Bazley's projection for a perturbed oscillator in three dimensions

(a) A particle in three dimensions has H = −∇² + V with V = V₀ + P, V₀ = 4r² and P = 2/(r⁴ + r² + 1) (ħ²/2m = 1). E₀ is its lowest energy. Bound E₀ from below using only matrix elements of 1/P.
(b) A particle in three dimensions has H = −∇² + V with V = V₀ + P, V₀ = 4r² and P = 2r⁴/(r² + 4) (ħ²/2m = 1). E₀ is its lowest energy with angular momentum ℓ = 2. The rest is as in (a).
(c) A particle in three dimensions has H = −∇² + V with V = V₀ + P, V₀ = 4r² and P = 2r⁴/(r² + 4) (ħ²/2m = 1). E₀ is its lowest energy with angular momentum ℓ = 3. The rest is as in (a).

Bounds are rounded outwards (lower ones down, upper ones up). Gaps and percentages come from the rounded numbers as printed.

(a) The ground state has no node, so work among radial states. Here ∇²ψ = ψ″ + 2ψ′/r, with weight r².

With V₀ alone the levels are eₙ = 2(4n + 3), so E₀ ≥ 6. As P > 0, Cauchy–Schwarz gives P ≥ Σ|φᵢ⟩(M⁻¹)ᵢⱼ⟨φⱼ| over the first few eigenfunctions, with Mᵢⱼ = (φᵢ, φⱼ/P). This leaves all other levels unmoved. Here 1/P = r⁴/2 + r²/2 + 1/2. In units of ‖φ₀‖², integrals are averages over e^(−2r²), with ⟨rⁿ⁺²⟩/⟨rⁿ⟩ = (n + 3)/4.

Start with φ₀ = e^(−r²):
  M₀₀ = ⟨1/2 + r²/2 + r⁴/2⟩ = 1/2 + 3/8 + 15/32 = 43/32
The lowest level moves to 6 + 32/43 = 290/43, which is under e₁ = 14 and so bounds E₀.

Add φ₁ = (1 − 4r²/3)e^(−r²), of energy 14 and squared norm 2/3:
  M₀₁ = ⟨1/2 − r²/6 − r⁴/6 − 2r⁶/3⟩ = 1/2 − 1/8 − 5/32 − 35/32 = −7/8
  M₁₁ = ⟨1/2 − 5r²/6 + r⁴/18 − 4r⁶/9 + 8r⁸/9⟩ = 1/2 − 5/8 + 5/96 − 35/48 + 105/32 = 119/48
On this span the operator is diag(e) + M⁻¹diag(‖φ‖²) = [[3922/563, 128/563], [192/563, 56550/3941]]. Its characteristic equation 3941E² − 84004E + 393636 = 0 has no root below 6.955, which is under e₂ = 22 and so bounds E₀.

Upper bound. Take ψ = (1 + r² + r⁴)φ with φ = e^(−2r²), where the prefactor cancels the denominator of P. Averaging over the normalized φ², ⟨rⁿ⁺²⟩/⟨rⁿ⟩ = (n + 3)/8, so ⟨r²⟩ = 3/8, ⟨r⁴⟩ = 15/64, ⟨r⁶⟩ = 105/512, ⟨r⁸⟩ = 945/4096 and ⟨r¹⁰⟩ = 10395/32768. Then
  norm = ⟨r⁸ + 2r⁶ + 3r⁴ + 2r² + 1⟩ = 945/4096 + 105/256 + 45/64 + 3/4 + 1 = 12673/4096
  kinetic = ⟨16r¹⁰ + 16r⁶ + 4r²⟩ = 10395/2048 + 105/32 + 3/2 = 20187/2048
  potential = ⟨4r¹⁰ + 8r⁸ + 12r⁶ + 10r⁴ + 6r² + 2⟩ = 10395/8192 + 945/512 + 315/128 + 75/32 + 9/4 + 2 = 99691/8192
and E₀ ≤ (20187/2048 + 99691/8192)/(12673/4096) < 7.120.

So 6.955 ≤ E₀ ≤ 7.120, a gap of 16% of the shift that P causes (1.02). Numerically (uncertified) E₀ ≈ 7.0167. On the same scale the lower bounds 6.000, 6.744 and 6.955 miss it by 100%, 27% and 6.0%, and the upper by 10%.

(b) Writing ψ = r²Yf(r), with Y a spherical harmonic, makes f a radial function in 7 dimensions, with ∇²f = f″ + 6f′/r and weight r⁶.

With V₀ alone the levels are eₙ = 2(4n + 7), so E₀ ≥ 14. Here 1/P = 1/(2r²) + 2/r⁴. In units of ‖φ₀‖², integrals are averages over e^(−2r²), with ⟨rⁿ⁺²⟩/⟨rⁿ⟩ = (n + 7)/4.

Start with φ₀ = e^(−r²):
  M₀₀ = ⟨2/r⁴ + 1/(2r²)⟩ = 32/15 + 2/5 = 38/15
The lowest level moves to 14 + 15/38 = 547/38, which is under e₁ = 22 and so bounds E₀.

Add φ₁ = (1 − 4r²/7)e^(−r²), of energy 22 and squared norm 2/7:
  M₀₁ = ⟨2/r⁴ − 9/(14r²) − 2/7⟩ = 32/15 − 18/35 − 2/7 = 4/3
  M₁₁ = ⟨2/r⁴ − 25/(14r²) + 4/49 + 8r²/49⟩ = 32/15 − 10/7 + 4/49 + 2/7 = 788/735
On this span the operator is diag(e) + M⁻¹diag(‖φ‖²) = [[13053/862, −175/431], [−1225/862, 19629/862]]. Its characteristic equation 1724E² − 65364E + 593477 = 0 has no root below 15.067, which is under e₂ = 30 and so bounds E₀.

Upper bound. Take f = (4 + r²)φ with φ = e^(−13r²/10), where the prefactor cancels the denominator of P. Averaging over the normalized φ², ⟨rⁿ⁺²⟩/⟨rⁿ⟩ = 5(n + 7)/26, so ⟨r²⟩ = 35/26, ⟨r⁴⟩ = 1575/676 and ⟨r⁶⟩ = 86625/17576. Then
  norm = ⟨r⁴ + 8r² + 16⟩ = 1575/676 + 140/13 + 16 = 19671/676
  kinetic = ⟨169r⁶/25 + 1092r⁴/25 + 1764r²/25⟩ = 3465/104 + 1323/13 + 6174/65 = 119637/520
  potential = ⟨6r⁶ + 40r⁴ + 64r²⟩ = 259875/8788 + 15750/169 + 1120/13 = 1835995/8788
and E₀ ≤ (119637/520 + 1835995/8788)/(19671/676) < 15.0861.

So 15.0670 ≤ E₀ ≤ 15.0861, a gap of 1.8% of the shift that P causes (1.09). Numerically (uncertified) E₀ ≈ 15.08524. On the same scale the lower bounds 14.0000, 14.3947 and 15.0670 miss it by 100%, 63% and 1.7%, and the upper by 0.079%.

(c) Writing ψ = r³Yf(r), with Y a spherical harmonic, makes f a radial function in 9 dimensions, with ∇²f = f″ + 8f′/r and weight r⁸.

With V₀ alone the levels are eₙ = 2(4n + 9), so E₀ ≥ 18. Here 1/P = 1/(2r²) + 2/r⁴. In units of ‖φ₀‖², integrals are averages over e^(−2r²), with ⟨rⁿ⁺²⟩/⟨rⁿ⟩ = (n + 9)/4.

Start with φ₀ = e^(−r²):
  M₀₀ = ⟨2/r⁴ + 1/(2r²)⟩ = 32/35 + 2/7 = 6/5
The lowest level moves to 18 + 5/6 = 113/6, which is under e₁ = 26 and so bounds E₀.

Add φ₁ = (1 − 4r²/9)e^(−r²), of energy 26 and squared norm 2/9:
  M₀₁ = ⟨2/r⁴ − 7/(18r²) − 2/9⟩ = 32/35 − 2/9 − 2/9 = 148/315
  M₁₁ = ⟨2/r⁴ − 23/(18r²) − 4/81 + 8r²/81⟩ = 32/35 − 46/63 − 4/81 + 2/9 = 1012/2835
On this span the operator is diag(e) + M⁻¹diag(‖φ‖²) = [[20311/1030, −259/515], [−2331/1030, 28103/1030]]. Its characteristic equation 2060E² − 96828E + 1106005 = 0 has no root below 19.5718, which is under e₂ = 34 and so bounds E₀.

Upper bound. Take f = (4 + r²)φ with φ = e^(−13r²/10), where the prefactor cancels the denominator of P. Averaging over the normalized φ², ⟨rⁿ⁺²⟩/⟨rⁿ⟩ = 5(n + 9)/26, so ⟨r²⟩ = 45/26, ⟨r⁴⟩ = 2475/676 and ⟨r⁶⟩ = 12375/1352. Then
  norm = ⟨r⁴ + 8r² + 16⟩ = 2475/676 + 180/13 + 16 = 22651/676
  kinetic = ⟨169r⁶/25 + 1092r⁴/25 + 1764r²/25⟩ = 495/8 + 2079/13 + 7938/65 = 178839/520
  potential = ⟨6r⁶ + 40r⁴ + 64r²⟩ = 37125/676 + 24750/169 + 1440/13 = 211005/676
and E₀ ≤ (178839/520 + 211005/676)/(22651/676) < 19.5796.

So 19.5718 ≤ E₀ ≤ 19.5796, a gap of 0.49% of the shift that P causes (1.58). Numerically (uncertified) E₀ ≈ 19.57849. On the same scale the lower bounds 18.0000, 18.8333 and 19.5718 miss it by 100%, 47% and 0.42%, and the upper by 0.070%.